A sum of squares for the transverse-field Ising model on an open chain of four sites

Each site has a spin ½ with Pauli matrices X, Y, Z, and a string is a product of these. Enclose the lowest eigenvalue E₀ of
  (a) H = −2Z₁Z₂ − 3Z₂Z₃ − 2Z₃Z₄ − X₁ − X₂ − X₃ − X₄
  (b) H = −Z₁Z₂ − Z₂Z₃ − Z₃Z₄ − 4X₁ − X₂ − X₃ − 2X₄

Bounds are rounded outwards (lower ones down, upper ones up). Unless stated otherwise, percentages come from the rounded numbers as printed.

(a) Giving each term its own lowest eigenvalue, E₀ ≥ −11. The aim is to write the energy as a constant plus squares A†A, whose means cannot be negative. H is unchanged by the site permutation (1 4)(2 3). Average the ground state over the group that this generates, and write ≃ between operators that then have equal means. Then H ≃ −4Z₁Z₂ − 3Z₂Z₃ − 2X₁ − 2X₂. In A†A, two strings with real coefficients leave a cross term only if they commute, and a relative factor i reverses that. Take
  A₁ = 4 − 3Z₃Z₄ − 2X₄ + iZ₁Y₂ − iY₂Z₃ + iZ₂Y₃
    A₁†A₁ = 32 − 24Z₃Z₄ − 16X₄ − 6Z₂X₃Z₄ − 2Z₁Z₃ − 2X₂X₃ ≃ 32 − 24Z₁Z₂ − 16X₁ − 6Z₁X₂Z₃ − 2Z₁Z₃ − 2X₂X₃
  A₂ = 6 − 6Z₂Z₃ − 3X₂ − X₃ − 2iZ₁Y₂ + Z₁Z₃
    A₂†A₂ = 87 − 72Z₂Z₃ − 36X₂ − 12X₃ + 12Z₁Z₃ + 18Z₁X₂Z₃ − 24Z₁Z₂ + 6X₂X₃ ≃ 87 − 72Z₂Z₃ − 48X₂ + 12Z₁Z₃ + 18Z₁X₂Z₃ − 24Z₁Z₂ + 6X₂X₃
Let W = 3A₁†A₁ + A₂†A₂, and compare it with the energy term by term:
operator | coefficient in W | in 24H
Z₁Z₂ | 3·(−24) − 24 = −96 | −96
Z₂Z₃ | −72 | −72
X₁ | 3·(−16) = −48 | −48
X₂ | −48 | −48
Z₁X₂Z₃ | 3·(−6) + 18 = 0 | 0
Z₁Z₃ | 3·(−2) + 12 = 6 | 0
X₂X₃ | 3·(−2) + 6 = 0 | 0
1 | 3·32 + 87 = 183 | 0
So 24H ≃ W − 183 − 6Z₁Z₃. As ⟨W⟩ ≥ 0 and no string's mean exceeds 1 in size, E₀ ≥ (−183 − 6)/24 = −63/8 = −7.875.

For an upper bound, take these blocks side by side (unnormalized, with Z = 1 on ↑):
  4|↑⟩ + |↓⟩ on site 1, with ⟨X₁⟩ = 8/17, ⟨Z₁⟩ = 15/17
  7|↑↑⟩ + |↑↓⟩ + |↓↑⟩ on sites 2 and 3, with ⟨X₂⟩ = ⟨X₃⟩ = 14/51, ⟨Z₂⟩ = ⟨Z₃⟩ = 49/51, ⟨Z₂Z₃⟩ = 47/51
  4|↑⟩ + |↓⟩ on site 4, with ⟨X₄⟩ = 8/17, ⟨Z₄⟩ = 15/17
A term's mean is the product of its parts' means in the blocks. This gives ⟨H⟩ = −2·(15/17)·(49/51) − 3·(47/51) − 2·(49/51)·(15/17) − 8/17 − 14/51 − 14/51 − 8/17 = −6629/867 ≤ −7.6459.

Hence −7.875 ≤ E₀ ≤ −7.6459, a gap of 3.0% of the trial energy's depth below the spectrum's mean (at 0). Numerically (uncertified) E₀ ≈ −7.7579, so the lower bound has 51% of the slack. Of the unrounded lower bound's slack in the ground state, in shares rounded to add up, the squares in turn hold 41%, 22%, and the leftover terms 37%.

(b) Term by term, E₀ ≥ −11. Take
  A₁ = 9Z₃Z₄ − 3X₄ − iZ₂Y₃ − 10iZ₃Y₄
    A₁†A₁ = 191 − 18Z₂X₃Z₄ − 180X₄ − 60Z₃Z₄
  A₂ = 5 − 2Z₃Z₄ − 6X₃ − 3iZ₂Y₃
    A₂†A₂ = 74 − 20Z₃Z₄ − 60X₃ + 12Z₂X₃Z₄ − 36Z₂Z₃
  A₃ = 9 − 2Z₁Z₂ − 8X₁
    A₃² = 149 − 36Z₁Z₂ − 144X₁
  A₄ = 6Z₂ − 2Z₃ − 5iY₂
    A₄†A₄ = 65 − 24Z₂Z₃ − 60X₂
Let W = 2A₁†A₁ + 3A₂†A₂ + 5A₃² + 3A₄†A₄:
operator | in W | in 180H
Z₁Z₂ | 5·(−36) = −180 | −180
Z₂Z₃ | 3·(−36) + 3·(−24) = −180 | −180
Z₃Z₄ | 2·(−60) + 3·(−20) = −180 | −180
X₁ | 5·(−144) = −720 | −720
X₂ | 3·(−60) = −180 | −180
X₃ | 3·(−60) = −180 | −180
X₄ | 2·(−180) = −360 | −360
Z₂X₃Z₄ | 2·(−18) + 3·12 = 0 | 0
1 | 2·191 + 3·74 + 5·149 + 3·65 = 1544 | 0
So 180H = W − 1544. As ⟨W⟩ ≥ 0, E₀ ≥ −386/45 ≥ −8.5778.

For an upper bound, start from the state with X₁ = X₂ = X₃ = X₄ = 1. With c = cos θ and s = sin θ, U = exp(iθG/2) has U†PU = cP + i·sPG if P anticommutes with G. Apply U in turn for
  G = Y₂Z₃, c₁ = 15/17, s₁ = 8/17
  G = Z₃Y₄, c₂ = 24/25, s₂ = 7/25
  G = Y₁Z₂, c₃ = 40/41, s₃ = 9/41
Only products of the fixed strings have nonzero means in the starting state, so ⟨Z₁Z₂⟩ = s₃ = 9/41, ⟨Z₂Z₃⟩ = s₁ = 8/17, ⟨Z₃Z₄⟩ = s₂ = 7/25, ⟨X₁⟩ = c₃ = 40/41, ⟨X₂⟩ = c₁c₃ = 600/697, ⟨X₃⟩ = c₁c₂ = 72/85, ⟨X₄⟩ = c₂ = 24/25. This gives ⟨H⟩ = −9/41 − 8/17 − 7/25 − 4·(40/41) − 600/697 − 72/85 − 2·(24/25) ≤ −8.5004.

Hence −8.5778 ≤ E₀ ≤ −8.5004, a gap of 0.91% of the trial energy's depth below the spectrum's mean (at 0). Numerically E₀ ≈ −8.5095, so the lower bound has 88% of the slack. The squares hold 11%, 16%, 29%, 44%.